Raising a lower bound one operator at a time: one O–H σ bond and three lone pairs of nitrous acid

Nitrous acid (HNO₂, SMILES ON=O, with its heavy atoms numbered from the left). Bond lengths in Å: O1–H 0.99. We keep 8 electrons in 5 localized RHF/def2-SVP orbitals, and freeze the other 16. Filled in the mean field: 1 = σ(O1–H), 2 = sp(O1), 3 = sp(N), 4 = p(O1). Empty: 5 = σ*(O1–H).

Let a_p and b_p remove an up and a down electron from orbital p, and E_pq = a_p†a_q + b_p†b_q. Then H = Σ h_pq E_pq + ½ Σ (pq|rs) (E_pq E_rs − δ_qr E_ps) is defined by these rounded integrals, with h_pq = h_qp and (pq|rs) = (qp|rs) = (rs|pq). Any others are set to zero. That can drop small repulsion integrals, apart from their mean field, which we add to h. With that and the rounding, this H is only a model of the active space. Energies are in millihartree.
h11 = −4867, h22 = −4807, h33 = −3392, h44 = −4521, h55 = −3316, h12 = −279, h13 = 70, h15 = −779, h23 = −52, h25 = 30, h35 = 5
(11|11) = 869, (11|22) = 591, (11|33) = 281, (11|44) = 639, (11|55) = 700, (22|22) = 902, (22|33) = 316, (22|44) = 691, (22|55) = 519, (33|33) = 810, (33|44) = 342, (33|55) = 262, (44|44) = 723, (44|55) = 528, (55|55) = 660
(12|12) = 29, (13|13) = 2, (14|14) = 62, (15|15) = 169, (24|24) = 82, (25|25) = 36, (34|34) = 5, (35|35) = 8, (45|45) = 22
(11|12) = 18, (11|13) = −2, (11|15) = 111, (11|23) = 4, (11|25) = 42, (11|35) = −22, (22|12) = 32, (22|13) = −7, (22|15) = 163, (22|23) = 2, (22|25) = −27, (22|35) = −6, (33|12) = −11, (33|13) = −9, (33|15) = 38, (33|23) = −10, (33|25) = −22, (33|35) = 54, (44|12) = 24, (44|13) = −12, (44|15) = 158, (44|25) = −5, (44|35) = −7, (55|12) = 7, (55|13) = 3, (55|15) = 22, (55|23) = 2, (55|25) = 38, (55|35) = −23
(12|13) = 2, (12|15) = 21, (12|25) = 21, (13|15) = −10, (13|25) = 4, (14|24) = 39, (14|34) = −2, (14|45) = 29, (15|23) = 2, (15|25) = −13, (15|35) = 6, (23|35) = −2, (24|45) = 15, (25|35) = −3, (34|45) = −2

E₀ is the lowest energy of this finite-basis H for N↑ = 4 up and N↓ = 4 down electrons. Write u_p = a_p†a_p and d_p = b_p†b_p for the occupations. ⟨H⟩ is linear in the moments, the expectation values of normal-ordered products, which make up the reduced density matrices (RDMs). As H is real, we can take the state to be real, so that a product and its adjoint have the same moment. We also average every state over exchanging up and down, so that ⟨d1⟩ = ⟨u1⟩ and so on. Minimizing ⟨H⟩ over all values of the moments that meet a chosen set of necessary conditions is a semidefinite program, and gives a lower bound (the variational 2-RDM method, or bootstrap).

The N-representability conditions that we impose are:
- Sum rules: ⟨(N↑ − 4)X⟩ = ⟨(N↓ − 4)X⟩ = 0, where X is 1, a_p†a_q or b_p†b_q.
- Box bounds: a product of occupations has a moment between 0 and 1, and any other moment is within ±0.5.
- ⟨A†A⟩ ≥ 0 for each single operator A that is a product of one or two creators or annihilators.
- The square O†O has ⟨O†O⟩ ≥ 0 for every real combination O of the operators in a chosen basis, so that their moment matrix ⟨A†B⟩ is positive semidefinite. It has a block for each way of changing N↑ and N↓, up to exchanging them: a†a (with b†b and 1), a†b, aa, ba, a†a†, a†b†, a and a†. Complete blocks give the P (pair), Q (hole pair) and G (particle–hole) conditions. With only two holes, Q alone would already be exact.

This H is small enough to diagonalize, so we do that first. To make a trial state, we take the main kets of the exact lowest state, and optimize and round their amplitudes. This trial state, which we don't normalize, gives an upper bound. In its kets, pq creates the singlet pair a_p†b_q† + a_q†b_p†, and pp creates a_p†b_p†.
ψ = 1000|11 22 33 44⟩ − 83|22 33 44 55⟩ − 21|11 33 44 55⟩ − 21|12 33 44 55⟩ − 12|11 22 33 55⟩ − 7|15 22 33 44⟩ + 6|11 25 33 44⟩ + 5|13 22 44 55⟩ − 3|11 23 44 55⟩
Its energy is U ≈ −20805.639, and its correlation energy, counted from its first ket, is 15.6. The orbitals hold 1.99, 2.00, 2.00, 2.00 and 0.02 electrons, each rounded separately. By the gap we mean U minus the lower bound, and by a gain or loss a rise or fall of the lower bound. We also solve with complete blocks beforehand, and use that bound and E₀ to judge our progress and decide when to stop.

We start from 36 operators, and add 12 by a quick search that, after each solve, takes the candidate with the highest estimated gain per operator. That gives this basis:
Complete blocks: a, a†
Block a†a: 1, u1, a1†a5, u2, a2†a5, a3†a2, u3, u4, u5, d1, b2†b1, d2, b3†b1, d3, b3†b5, d4, d5
Block a†b: a1†b1, a1†b5, a2†b1, a2†b2, a3†b3, a4†b4, a5†b5
Block ba: b1a1, b2a2, b3a3, b4a4, b5a5
Block a†b†: a1†b1†, a1†b5†, a2†b1†, a2†b2†, a2†b5†, a3†b1†, a3†b3†, a4†b4†, a5†b5†
The bound is then −20882.6.

At each step we look for single operators or small groups that would rule out the current minimizer, and shortlist them, mainly by cheap estimates that use ψ. We try each candidate by solving again, and keep the one that raises the bound most per operator. Those that we show or work through are picked afterwards: the winner, and a sample that favours large gains and violations. Choices are made before rounding, and ties or very near ties are broken arbitrarily. Gains, losses and computed bounds follow from the rounded gaps, so a very small gain or loss shows as zero. Moments, matrix entries, weights and other diagnostics are each rounded from unrounded values, so they can disagree in the last digits, or show as zero when small. Numbers are computed in floating point unless they are called proved. Proved bounds are rounded outwards, and the windows between them come from the printed numbers, as do percentages. By the minimizer we mean the optimal moments, taken near their analytic centre if they aren't unique.

The dual solution is a certificate: it writes ⟨H⟩ as the bound plus nonnegative terms, such as weighted squares. A term's slack is its value in ψ, so the slacks add up to the gap and show where the bound, or ψ, falls short. In a tight certificate, an operator's square can therefore have a large weight only if the operator nearly annihilates ψ. A certificate's split into squares isn't unique, so squares that we quote in different places can come from different splits.

Step 1. The gap is 77.0. We try 29 candidates, and show 9.
Slack in each block or other part of the certificate, leaving out any that rounds to zero: box bounds 76, a†a 1.
Terms with most slack, taking at most one from each block: 60(0.5 + ⟨a2†b4†b5a4⟩) has 30; 16(0.5 + ⟨a1†b5†b2a3⟩) has 8.
(a) The minimizer has ⟨a2†b4†b5a4⟩ = −0.5 (0.00 in ψ; coefficient 60 in ⟨H⟩, counting every term with this moment), ⟨u4⟩ = 1.00, ⟨u5⟩ = 0.01, ⟨u2d5⟩ = 0.01 and ⟨u4d4⟩ = 1.00. For O = a2†b5 − a4†b4,
⟨O†O⟩ = [⟨u5⟩ − ⟨u2d5⟩] + [⟨u4⟩ − ⟨u4d4⟩] + 2⟨a2†b4†b5a4⟩ = 0.00 + 0.00 − 1.00 = −1.00, against less than 0.01 in ψ.
Adding a2†b5 would constrain ⟨a2†b4†b5a4⟩, whose box-bound term has slack 30. It gains 30.1.
(b) The minimizer has ⟨a1†b5†b2a3⟩ = −0.5 (0.00 in ψ; coefficient 16 in ⟨H⟩), ⟨u1⟩ = 0.99, ⟨u2⟩ = 1.00, ⟨u3⟩ = 1.00, ⟨u1d5⟩ = 0.00 and ⟨u2d3⟩ = 1.00. For O = a1†b5† + a3†b2†,
⟨O†O⟩ = [1 − ⟨u1⟩ − ⟨u5⟩ + ⟨u1d5⟩] + [1 − ⟨u2⟩ − ⟨u3⟩ + ⟨u2d3⟩] + 2⟨a1†b5†b2a3⟩ = 0.00 + 0.00 − 1.00 = −1.00, against less than 0.01 in ψ.
Adding a3†b2† would constrain ⟨a1†b5†b2a3⟩, ⟨a2†b3†b5a5⟩ and ⟨a1†b1†b3a2⟩, whose box-bound terms have slack 8 + 6 + 4 = 18. It gains 18.0.
Gains from other candidates: a3†a1 → 4.0; a3†a4, a4†a2 and b4†b5 → 34.0; a4†a2 and b4†b5 → 30.0; a5†b2 → 28.2; a5†b3 → 11.9; b2a3 → 5.1; a3†b5† → 8.1.
We keep a2†b5, which moves an electron from σ*(O1–H) to sp(O1) and flips its spin. Since a2†b5 puts an electron into the nearly full sp(O1), it nearly annihilates ψ, and its square averages to only 0.0009 there. The new certificate has a2†b5 in the square of a5†b5 + 0.91 a2†b2 − 0.85 a2†b1 − 0.63 a4†b4 + 0.41 a2†b5 + …, with weight 115, and its cross terms with a2†b5 supply all of the coefficient 60 of ⟨a2†b4†b5a4⟩ in ⟨H⟩.

Step 2. The gap is 46.9. We try 29 candidates, and show 12.
Slack by part: box bounds 46.0, a†a 0.6, a†b 0.2, a†b† 0.1.
Terms with most slack: 16(0.5 + ⟨a1†b5†b2a3⟩) has 8; 16(0.5 − ⟨a1†a5†a3a2⟩) has 8.
(a) The minimizer has ⟨a1†b2†b1a3⟩ = −0.5 (0.00 in ψ; coefficient 8 in ⟨H⟩), ⟨a1†b1†b3a2⟩ = −0.5 (0.00 in ψ; coefficient 8 in ⟨H⟩), ⟨u1⟩ = 0.99, ⟨u2⟩ = 1.00, ⟨u3⟩ = 1.00, ⟨u1u2⟩ = 0.99 and ⟨u1u3⟩ = 0.99. For O = b1†b2 + 0.7 a1†a3 + 0.7 a3†a1,
⟨O†O⟩ = [⟨u2⟩ − ⟨u1u2⟩] + 0.49[⟨u3⟩ − ⟨u1u3⟩] + 0.49[⟨u1⟩ − ⟨u1u3⟩] + 1.4⟨a1†b2†b1a3⟩ + 1.4⟨a1†b1†b3a2⟩ = 0.01 + 0.00 + 0.00 − 0.70 − 0.70 = −1.39, against 0.01 in ψ.
Adding a1†a3, a3†a1 and b1†b2 would constrain ⟨a1†a5†a3a2⟩, ⟨a1†b2†b1a3⟩ and ⟨a1†b1†b3a2⟩, whose box-bound terms have slack 8.0 + 4.0 + 4.0 = 16.0. They gain 16.0, and separately they gain 12.0, 4.0 and 8.0.
(b) The minimizer has ⟨a1†a5†a3a2⟩ = 0.5 (0.00 in ψ; coefficient −16 in ⟨H⟩), ⟨u5⟩ = 0.01 and ⟨u2u5⟩ = 0.01. For O = a1†a3 + a2†a5,
⟨O†O⟩ = [⟨u3⟩ − ⟨u1u3⟩] + [⟨u5⟩ − ⟨u2u5⟩] − 2⟨a1†a5†a3a2⟩ = 0.01 + 0.00 − 1.00 = −0.99, against 0.01 in ψ.
Adding a1†a3 would constrain ⟨a1†a5†a3a2⟩ and ⟨a1†b1†b3a2⟩, whose box-bound terms have slack 8.0 + 4.0 = 12.0. It gains 12.0.
(c) The minimizer has ⟨a1†b5†b2a3⟩ = −0.5 (0.00 in ψ; coefficient 16 in ⟨H⟩), ⟨u1d5⟩ = 0.00 and ⟨u2d3⟩ = 1.00. For O = a1†b5† + a3†b2†,
⟨O†O⟩ = [1 − ⟨u1⟩ − ⟨u5⟩ + ⟨u1d5⟩] + [1 − ⟨u2⟩ − ⟨u3⟩ + ⟨u2d3⟩] + 2⟨a1†b5†b2a3⟩ = 0.00 + 0.00 − 1.00 = −1.00, against less than 0.01 in ψ.
Adding a3†b2† would constrain ⟨a1†b5†b2a3⟩, ⟨a2†b3†b5a5⟩ and ⟨a1†b1†b3a2⟩, whose box-bound terms have slack 8.0 + 6.0 + 4.0 = 18.0. It gains 18.0.
Gains from other candidates: a1†a3, b1†b3 and b2†b5 → 20.0; a3†a1 → 4.0; a3†b1 → 8.0; a3†b5 → 4.0; a5†b3 → 17.7; b5a1 and b2a3 → 13.1; b3a2 → 5.1; a1†b3† → 4.0; a3†b5† → 8.1.
We keep a3†b2†, which puts a pair into sp(O1) and sp(N). Since a3†b2† puts an electron into the nearly full sp(N), it nearly annihilates ψ, and its square averages to about 0 there. The new certificate has a3†b2† in the square of a3†b2† − 0.05 a3†b1† + 0.03 a2†b2† + 0.005 a1†b5† + …, with weight 1626, and its cross terms with a3†b2† supply all of the coefficient 16 of ⟨a1†b5†b2a3⟩ in ⟨H⟩.

Step 3. The gap is 28.92. We try 29 candidates, and show 12.
Slack by part: box bounds 28.0, a†a 0.6, a†b 0.2, a†b† 0.1.
Terms with most slack: 16(0.5 − ⟨a1†a5†a3a2⟩) has 8; 8.0(0.5 − ⟨a1†b4†b3a4⟩) has 4.0.
(a) The minimizer has ⟨a3†b5†b4a4⟩ = 0.5 (0.00 in ψ; coefficient −8 in ⟨H⟩), ⟨u3⟩ = 1.00, ⟨u4⟩ = 1.00, ⟨u5⟩ = 0.01, ⟨u3d5⟩ = 0.01 and ⟨u4d4⟩ = 1.00. For O = a3†b5† − a4†b4†,
⟨O†O⟩ = [1 − ⟨u3⟩ − ⟨u5⟩ + ⟨u3d5⟩] + [1 − 2⟨u4⟩ + ⟨u4d4⟩] − 2⟨a3†b5†b4a4⟩ = 0.00 + 0.00 − 1.00 = −1.00, against less than 0.01 in ψ.
Adding a3†b5† would constrain ⟨a1†b2†b3a5⟩ and ⟨a3†b5†b4a4⟩, whose box-bound terms have slack 4.0 + 4.0 = 8.0. It gains 8.12.
(b) The minimizer has ⟨a1†a5†a3a2⟩ = 0.5 (0.00 in ψ; coefficient −16 in ⟨H⟩), ⟨u1⟩ = 0.99, ⟨u2⟩ = 1.00, ⟨u1u3⟩ = 0.99 and ⟨u2u5⟩ = 0.01. For O = b3†b1 + 0.4 b5†b2,
⟨O†O⟩ = [⟨u1⟩ − ⟨u1u3⟩] + 0.16[⟨u2⟩ − ⟨u2u5⟩] − 0.8⟨a1†a5†a3a2⟩ = 0.00 + 0.16 − 0.40 = −0.24, against 0.16 in ψ.
Adding b5†b2 would constrain ⟨a1†a5†a3a2⟩, whose box-bound term has slack 8.0. It gains 8.02.
(c) The minimizer has ⟨a1†b4†b3a4⟩ = 0.5 (0.00 in ψ; coefficient −8 in ⟨H⟩) and ⟨u1d3⟩ = 0.99. For O = a3†b1 + a4†b4,
⟨O†O⟩ = [⟨u1⟩ − ⟨u1d3⟩] + [⟨u4⟩ − ⟨u4d4⟩] − 2⟨a1†b4†b3a4⟩ = 0.00 + 0.00 − 1.00 = −1.00, against less than 0.01 in ψ.
Adding a3†b1 would constrain ⟨a1†b4†b3a4⟩ and ⟨a1†b2†b3a5⟩, whose box-bound terms have slack 4.0 + 4.0 = 8.0. It gains 8.01.
Gains from other candidates: b1†b2 → 8.00; b1†b5 → 4.03; b5†b3 → 7.84; a2†b3 → 4.01; b3a5 → 3.25; a1†a5† and a2†a3† → 8.00; a1†b2† → 4.06; a1†b2† and a5†b3† → 12.11; a1†b3† → 4.00.
We keep a3†b5†, which puts a pair into sp(N) and σ*(O1–H). The new certificate has a3†b5† in the square of a3†b3† − 0.71 a3†b1† − 0.49 a3†b2† + 0.24 a3†b5† − 0.019 a4†b4† + …, with weight 878, and its cross terms with a3†b5† supply all of the coefficient −8 of ⟨a3†b5†b4a4⟩ in ⟨H⟩.

Step 4. The gap is 20.80. We try 30 candidates, and show 9.
Terms with most slack: 16(0.5 − ⟨a1†a5†a3a2⟩) has 8; 8.0(0.5 − ⟨a1†b4†b3a4⟩) has 4.0; 8.0(0.5 − ⟨a3†b4†b5a4⟩) has 4.0.
(a) The minimizer has ⟨a1†b2†b1a3⟩ = −0.5 (0.00 in ψ; coefficient 8 in ⟨H⟩), ⟨u1⟩ = 0.99, ⟨u2⟩ = 1.00, ⟨u3⟩ = 1.00, ⟨u1d2⟩ = 0.99 and ⟨u1d3⟩ = 0.99. For O = a1†b2† + a3†b1†,
⟨O†O⟩ = [1 − ⟨u1⟩ − ⟨u2⟩ + ⟨u1d2⟩] + [1 − ⟨u1⟩ − ⟨u3⟩ + ⟨u1d3⟩] + 2⟨a1†b2†b1a3⟩ = 0.00 + 0.00 − 1.00 = −1.00, against less than 0.01 in ψ.
Adding a1†b2† would constrain ⟨a1†b2†b1a3⟩, whose box-bound term has slack 4.0. It gains 4.01.
(b) The minimizer has ⟨a1†a5†a3a2⟩ = 0.5 (0.00 in ψ; coefficient −16 in ⟨H⟩), ⟨u1u3⟩ = 0.99 and ⟨u2u5⟩ = 0.01. For O = b3†b1 + 0.4 b5†b2,
⟨O†O⟩ = [⟨u1⟩ − ⟨u1u3⟩] + 0.16[⟨u2⟩ − ⟨u2u5⟩] − 0.8⟨a1†a5†a3a2⟩ = 0.00 + 0.16 − 0.40 = −0.24, against 0.16 in ψ.
Adding b5†b2 would constrain ⟨a1†a5†a3a2⟩, whose box-bound term has slack 8.0. It gains 8.01.
(c) The minimizer has ⟨u5⟩ = 0.01, ⟨u1u5⟩ = 0.00 and ⟨u2u3⟩ = 1.00. For O = a1†a5† − a2†a3†,
⟨O†O⟩ = [1 − ⟨u1⟩ − ⟨u5⟩ + ⟨u1u5⟩] + [1 − ⟨u2⟩ − ⟨u3⟩ + ⟨u2u3⟩] − 2⟨a1†a5†a3a2⟩ = 0.00 + 0.00 − 1.00 = −1.00, against 0 in ψ.
Adding a1†a5† and a2†a3† would constrain ⟨a1†a5†a3a2⟩, whose box-bound term has slack 8.0. They gain 8.00.
Gains from other candidates: a1†a3 → 8.01; b1†b2 → 8.00; b5†b3 → 7.82; a3†b1 → 4.01; a5†b3 → 3.92; a1†b3† → 4.00.
We keep b5†b2, which moves an electron from sp(O1) to σ*(O1–H).

In tables, O combines the new operators, and perhaps some already in the basis, so that its square has a negative average at the minimizer.

Step 5. The gap is 12.79. We try 30 candidates, and show 8.
Terms with most slack: 8.0(0.5 − ⟨a1†b4†b3a4⟩) has 4.0; 8.0(0.5 − ⟨a3†b4†b5a4⟩) has 4.0.
The minimizer has ⟨a1†b4†b3a4⟩ = 0.5 (0.00 in ψ; coefficient −8 in ⟨H⟩), ⟨u3⟩ = 1.00, ⟨u4⟩ = 1.00, ⟨u1d3⟩ = 0.99 and ⟨u4d4⟩ = 1.00. For O = a1†b3 + a4†b4,
⟨O†O⟩ = [⟨u3⟩ − ⟨u1d3⟩] + [⟨u4⟩ − ⟨u4d4⟩] − 2⟨a1†b4†b3a4⟩ = 0.01 + 0.00 − 1.00 = −0.99, against 0.01 in ψ.
Adding a1†b3 would constrain ⟨a1†b4†b3a4⟩, whose box-bound term has slack 4.0. It gains 4.00.
Other candidates:
add | O | ⟨O†O⟩ | in ψ | gain
a4†a1, a4†a5, b4†b3 | b4†b3 − 0.7 a4†a1 − 0.7 a4†a5 | −1.4 | <0.01 | 7.99
a3†b1 | a3†b1 + a4†b4 | −1.0 | <0.01 | 4.01
a3†b2 | a1†b1 − a3†b2 | −1.0 | <0.01 | 4.01
a3†b5 | a3†b5 + a4†b4 | −1.0 | <0.01 | 4.01
a1†b2† | a1†b2† + a3†b1† | −1.0 | <0.01 | 4.06
a1†b3† | a1†b3† + a2†b1† | −1.0 | <0.01 | 4.00
a1†b4†, a4†b3†, a5†b4† | a4†b3† − 0.7 a1†b4† − 0.7 a5†b4† | −1.4 | 0 | 8.56
We keep a1†b2†, which puts a pair into σ(O1–H) and sp(O1). The new certificate has a1†b2† in the square of a1†b2† − 0.21 a3†b3† + 0.21 a2†b2† − 0.19 a3†b5† + …, with weight 1951.

Step 6. The gap is 8.73. We try 30 candidates, and show 8.
Slack by part: box bounds 8.0, a†a 0.3, a†b 0.3, a†b† 0.1.
Terms with most slack: 8.0(0.5 − ⟨a1†b4†b3a4⟩) has 4.0; 8.0(0.5 − ⟨a3†b4†b5a4⟩) has 4.0.
(a) The minimizer has ⟨a3†b4†b5a4⟩ = 0.5 (0.00 in ψ; coefficient −8 in ⟨H⟩), ⟨u3⟩ = 1.00, ⟨u4⟩ = 1.00, ⟨u3d5⟩ = 0.01 and ⟨u4d4⟩ = 1.00. For O = a4†b4 + 0.4 a5†b3,
⟨O†O⟩ = [⟨u4⟩ − ⟨u4d4⟩] + 0.16[⟨u3⟩ − ⟨u3d5⟩] − 0.8⟨a3†b4†b5a4⟩ = 0.00 + 0.16 − 0.40 = −0.24, against 0.16 in ψ.
Adding a5†b3 would constrain ⟨a3†b4†b5a4⟩, whose box-bound term has slack 4.0. It gains 3.93.
(b) The minimizer has ⟨a1†b4†b3a4⟩ = 0.5 (0.00 in ψ; coefficient −8 in ⟨H⟩), ⟨u1⟩ = 0.99 and ⟨u1d3⟩ = 0.99. For O = a3†b1 + a4†b4,
⟨O†O⟩ = [⟨u1⟩ − ⟨u1d3⟩] + [⟨u4⟩ − ⟨u4d4⟩] − 2⟨a1†b4†b3a4⟩ = 0.00 + 0.00 − 1.00 = −1.00, against less than 0.01 in ψ.
Adding a3†b1 would constrain ⟨a1†b4†b3a4⟩, whose box-bound term has slack 4.0. It gains 4.01.
Gains from other candidates: a4†a1, a4†a5 and b4†b3 → 8.00; a4†a3, b4†b1 and b4†b5 → 8.00; a1†b3 → 4.01; a3†b5 → 4.01; a1†b4†, a4†b3† and a5†b4† → 8.57; a3†b4†, a4†b1† and a4†b5† → 8.57.
We keep a3†b1, which moves an electron from σ(O1–H) to sp(N) and flips its spin.

Step 7. The gap is 4.72. We try 30 candidates, and show 6.
Slack by part: box bounds 4.00, a†a 0.33, a†b 0.28, a†b† 0.11.
Terms with most slack: 8.0(0.5 − ⟨a3†b4†b5a4⟩) has 4.0.
(a) The minimizer has ⟨a3†b4†b5a4⟩ = 0.5 (0.00 in ψ; coefficient −8 in ⟨H⟩), ⟨u4⟩ = 1.00, ⟨u5⟩ = 0.01, ⟨u3d5⟩ = 0.01 and ⟨u4d4⟩ = 1.00. For O = a3†b5 + a4†b4,
⟨O†O⟩ = [⟨u5⟩ − ⟨u3d5⟩] + [⟨u4⟩ − ⟨u4d4⟩] − 2⟨a3†b4†b5a4⟩ = 0.00 + 0.00 − 1.00 = −1.00, against less than 0.01 in ψ.
Adding a3†b5 would constrain ⟨a3†b4†b5a4⟩, whose box-bound term has slack 4.00. It gains 4.00.
(b) The minimizer has ⟨u3⟩ = 1.00, ⟨u3u4⟩ = 1.00 and ⟨u4u5⟩ = 0.01. For O = a4†a5 − b4†b3,
⟨O†O⟩ = [⟨u5⟩ − ⟨u4u5⟩] + [⟨u3⟩ − ⟨u3u4⟩] − 2⟨a3†b4†b5a4⟩ = 0.00 + 0.00 − 1.00 = −1.00, against less than 0.01 in ψ.
Adding a4†a5 and b4†b3 would constrain ⟨a3†b4†b5a4⟩, whose box-bound term has slack 4.00. They gain 4.00, though neither helps alone.
(c) The minimizer has ⟨u3d4⟩ = 1.00 and ⟨u4d5⟩ = 0.01. For O = b5a4 − 0.4 b4a3,
⟨O†O⟩ = ⟨u4d5⟩ + 0.16⟨u3d4⟩ − 0.8⟨a3†b4†b5a4⟩ = 0.01 + 0.16 − 0.40 = −0.23, against 0.17 in ψ.
Adding b4a3 and b5a4 would constrain ⟨a3†b4†b5a4⟩, whose box-bound term has slack 4.00. They gain 3.21, though neither helps alone.
Gains from other candidates: a5†b3 → 3.93; a3†b4† and a4†b5† → 4.00; a4†b3† and a5†b4† → 4.00.
We keep a3†b5, which moves an electron from σ*(O1–H) to sp(N) and flips its spin.

If a square averages to −v at the minimizer, forcing it up to zero should raise the bound by about kv²/2, where k is its stiffness. A new operator often gains more than that, since it allows other squares too. One extra solve gives the stiffness of every square: 1/k = gᵀ(∇²Φ)⁻¹g, where g is the gradient of that average with respect to the independent moments, and Φ = −μ Σ log det is the interior-point solver's barrier, summed over the blocks and scalar inequalities, at the central path's point with μ = gap/200. These estimates can be a poor guide, so we leave them out at steps where box bounds account for much of the gap, and out of a step's table, or its set of worked examples, if that has an estimate far above the gap.

Step 8. The gap is 0.715. We try 30 candidates, and show 8.
add | lowest eigenvector of the enlarged matrix | eigenvalue −v | eigenvector's square in ψ | k | kv²/2 | gain
b5†b1 | 0.7 a1†a5 + 0.4 d4 − 0.4 d5 + 0.07 b5†b1 + … | −0.0026 | 0.00022 | 250000 | 0.85 | 0.577
a5†b1 | 0.7 a1†b5 + 0.6 a5†b5 − 0.4 a4†b4 − 0.06 a5†b1 + … | −0.0021 | 0.00027 | 240000 | 0.53 | 0.594
a5†b2 | 0.7 a2†b5 − 0.4 a5†b5 + 0.4 a3†b3 − 0.014 a5†b2 + … | −0.00011 | 0.00022 | 9300 | <0.001 | 0.017
b5a1, b1a5 | 0.7 b5a5 − 0.5 b5a1 − 0.5 b1a5 + 0.07 b1a1 + … | −0.0022 | 0.0010 | 130000 | 0.31 | 0.292
b1a5 | 0.8 b5a5 − 0.7 b1a5 + 0.07 b1a1 + … | −0.0011 | 0.0010 | 280000 | 0.17 | 0.154
a1†b4†, a5†b4† | 0.8 a1†b4† + 0.7 a5†b4† | −0.0020 | 0 | 410000 | 0.82 | 0.564
a2†b3† | 0.7 a2†b3† + 0.6 a2†b5† + 0.3 a3†b2† − 0.1 a3†b5† + … | −0.00021 | 0.000019 | 190 | <0.001 | 0.013
a5†b3† | 0.7 a5†b3† − 0.7 a3†b1† + 0.2 a3†b5† − 0.2 a3†b2† + … | −0.00018 | <0.000001 | 30000 | <0.001 | 0.007
We keep a5†b1, which moves an electron from σ(O1–H) to σ*(O1–H) and flips its spin. To see why a1†b5 and a5†b1 go together, note that a1†b5|22 33 44 55⟩ = −a5†b1|11 22 33 44⟩. These kets have amplitudes −83 and 1000 in ψ, so they cancel in a1†b5 − 0.083 a5†b1. Its square averages to 0.00046 in ψ, against 0.0073 for a1†b5 alone. The new certificate has a5†b1 in the square of a1†b5 + 0.94 a5†b5 − 0.64 a1†b1 − 0.06 a5†b1 + …, with weight 293, and its cross terms with a5†b1 supply 33 of the coefficient 88 of ⟨d5a1†a5⟩ in ⟨H⟩.

With 8 operators added, the bound is −20805.760 and the gap is 0.121. We stop here, because little is left to gain in this way.

To judge what completing one block would gain, we can add up kv²/2 over the negative eigenvectors that it would have at the last minimizer:
block | lowest eigenvalue | Σ kv²/2 | gain
a†a | −0.0016 | <0.001 | 0.093
a†b | −0.00032 | 0.002 | 0.070
aa | 0.0005 | 0 | 0.000
ba | −0.000012 | <0.001 | 0.000
a†a† | −0.0025 | 0.018 | 0.057
a†b† | −0.00029 | <0.001 | 0.070
Completing every block, which gives all of P, Q and G, would leave a gap of 0.028. Adding the T1 and T2 conditions as well, ⟨O†O + OO†⟩ ≥ 0 for every cubic O, would leave 0.028.

Call an orbital full if it holds over 1.5 electrons in ψ, empty if under 0.5, and otherwise half-full. This is what the bound loses when a whole class of operators is taken out of the basis, leaving aside the constant and any linear operators:
takes electrons from | puts them into | operators | loss
full | full | 17 | 996
empty | full | 6 | 377
empty | empty | 3 | 261.6
full | empty | 2 | 8.66
full, full | – | 4 | 0.000
empty, empty | – | 1 | 0.000
– | full, full | 8 | 417
– | empty, full | 3 | 146.4
– | empty, empty | 1 | 11.21

A cheaper search takes the candidate with the highest score per operator at each step, without trying the others. Let −v be the lowest eigenvalue that the candidate's block would have at the minimizer, and s the average in ψ of that eigenvector's square. From the same start, each score picks up to 8 operators, and stops sooner if it finds no candidate that fits. These are its picks, and the gap after each:
By the violation v: a3†b2† → 59.0; a3†b5† → 50.9; a1†b2† → 46.8; a3†b1 → 42.8; a3†b5 → 38.8; a2†b5 → 8.78; b1†b2 → 0.750; b5†b1 → 0.191.
By the relative violation v/(v + s): a5†b3† → 72.9; a3†b1 → 68.9; a3†b5† → 64.9; a1†b2† → 60.8; a3†b5 → 56.8; a2†b5 → 26.76; a1†b2 → 14.71; b1†b2 → 6.69.
By their product v²/(v + s): a3†b2† → 59.0; a3†b5† → 50.9; a1†b2† → 46.8; a3†b1 → 42.8; a3†b5 → 38.8; a2†b5 → 8.78; b1†b2 → 0.750; b5†b1 → 0.191.
The search above left 0.121 after 8 operators.

The sum-of-squares certificate for the conditions that we chose, rounded to rational numbers and verified in exact arithmetic, proves E₀ ≥ −20805.761. These are some of its main squares:
weight | operator | slack
1822 | a1†b1† + 0.25 a1†b2† − 0.17 a2†b1† − 0.15 a1†b5† + … | <0.0001
697 | b3†b1 + 0.56 a2†a5 + 0.27 u1 − 0.56 + … | 0.013
578 | a5†b5 + 0.49 a1†b5 − 0.29 a1†b1 + 0.08 a2†b5 + … | 0.025
229 | a2†a5 + 0.69 b2†b1 + 0.58 d5 − 0.59 + … | 0.026
169 | a2†b5 + 0.94 a1†b5 − 0.89 a2†b1 − 0.75 a1†b1 + … | 0.001
80 | b3†b5 + 0.89 b2†b1 + 0.83 d5 − 0.9 + … | 0.009
The operator a1†b2† + 0.3 a1†b1† puts an electron into the combination of orbitals φ2 + 0.3φ1 (where φ_p is orbital p), which already holds 1.00 down electrons. So its square averages to only 0.000015 in ψ, against 0.00044 for a1†b2† alone.

With the trial state, we have proved −20805.761 ≤ E₀ ≤ −20805.638, a window of 0.123, or 0.79% of ψ's correlation energy. Our earlier diagonalization gave E₀ ≈ −20805.667, so the lower bound is off by 0.094 and the upper by 0.029.